Umbrella motion of bromoarsine

Let x measure the pyramidal distortion at As in bromoarsine (SMILES [AsH2]Br), as mass-weighted distance from planarity along a relaxed path, in units of 1.9 √u Å. In cm⁻¹, on the whole line,

H = −4.67 d²/dx² + V, V = −37310x² + 19340x⁴.

V was fitted to CCSD(T)/def2-TZVPP energies for |x| ≤ 1.1 (rms error 700 cm⁻¹); the rounded numbers define H. Bound the lowest even and odd levels, E₀ and E₁, and their difference δ. All claims are about this model, not about experiment.

Bounds, including derived ones and any figure marked "at most", are rounded outwards (lower ones down, upper ones up). Ratios and the percentage come from the printed numbers.

V has minima of −17994.3 at x = ±0.982, with harmonic quantum 1181. A tangent to V as a function of x² is an oscillator that lies under it:

V ≈ −17995.5 + 1.26952x² + 19340(x² − 0.964614)².

Dropping the last term gives E₀ ≥ −17994, from −17995.5 + √(4.67·1.26952). That falls short of the best upper bound below by 100% of the zero-point energy, 587.9. The tangent at x² = 0.96487 gives E₁ ≥ −17984, from −18005.0 + 3√(4.67·11.1716).

Bazley and Fox keep part of what was dropped: R² ≥ RPR for any projector P. For that take

V = −37906.4 + 16842x² + 19340(x² − 1.4)².

Its oscillator has states |n⟩ at −37906.4 + 280.450(2n + 1), and R = x² − 1.4 has ⟨n|R|n⟩ = 0.008326(2n + 1) − 1.4 and ⟨n + 2|R|n⟩ = 0.008326√((n + 1)(n + 2)). The rest of V is 19340R². With P on the first N states of a given parity, only finitely many levels move. For N = 1, R|0⟩ = −1.392|0⟩ + 0.01177|2⟩, so the even block is

[−169.1, −316.9; −316.9, −36501.5],

with lowest eigenvalue at least −36505; the first unmoved even level is −35380. The smaller of the two bounds E₀, and is still below the tangent bound. Upper ends in the table are Ritz values in the same N + 1 states.

The width, and δ, are taken from the bounds on E₀ and E₁ before rounding.

N | E₀ | width of E₀ | δ | time
1 | [−36505, −1184] | 35000 | ≤ 35000 | 9 ms
15 | [−20908, −16795] | 4100 | ≤ 4000 | 20 ms
30 | [−17406.38739, −17406.38738] | 1.4×10⁻⁶ | ≤ 1.4×10⁻⁶ | 50 ms
45 | [−17406.38739, −17406.38738] | 1.3×10⁻¹⁶ | ≤ 1.2×10⁻¹⁶ | 90 ms
60 | [−17406.38739, −17406.38738] | 1.2×10⁻²⁶ | ≤ 1.2×10⁻²⁶ | 100 ms
75 | [−17406.38739, −17406.38738] | 5.9×10⁻³⁶ | [1.44933×10⁻³¹, 1.44941×10⁻³¹] | 200 ms

The two brackets separate at N = 75. At N = 15 the lower bound on E₀ is off by at most 3600 and the upper one by at most 620. The last row also gives E₂ in [−16240.587, −16240.586] and E₃ in [−16240.587, −16240.586]. Since E₀ < V(0) = 0, the ground state of bromoarsine dips at planarity; the higher eigenvalues of the last row's matrices show that exactly 36 levels lie below the barrier. The splitting is 4.3449×10⁻²¹ to 4.3453×10⁻²¹ Hz. The semiclassical estimate 1181·exp(−76.991)/√(eπ) = 1.48×10⁻³¹, with the barrier integral at the harmonic level, is 1.02 times δ.

With the same V and other masses, and R chosen afresh for each:

change | kinetic coefficient | N | E₀ | δ | lower end/1.44933×10⁻³¹
D for H throughout | 2.56 | 126 | [−17558.6, −17558.5] | [5.2370×10⁻⁴⁴, 5.2371×10⁻⁴⁴] | 3.61×10⁻¹³
T for H throughout | 1.81 | 140 | [−17627.7, −17627.6] | [4.5456×10⁻⁵³, 4.5457×10⁻⁵³] | 3.14×10⁻²²

Gaps and ratios use the printed bounds unless stated. Intermediate decimals and uncertified values are each rounded from full precision. The final bounds are the row N = 75, and the worked block is the row N = 1.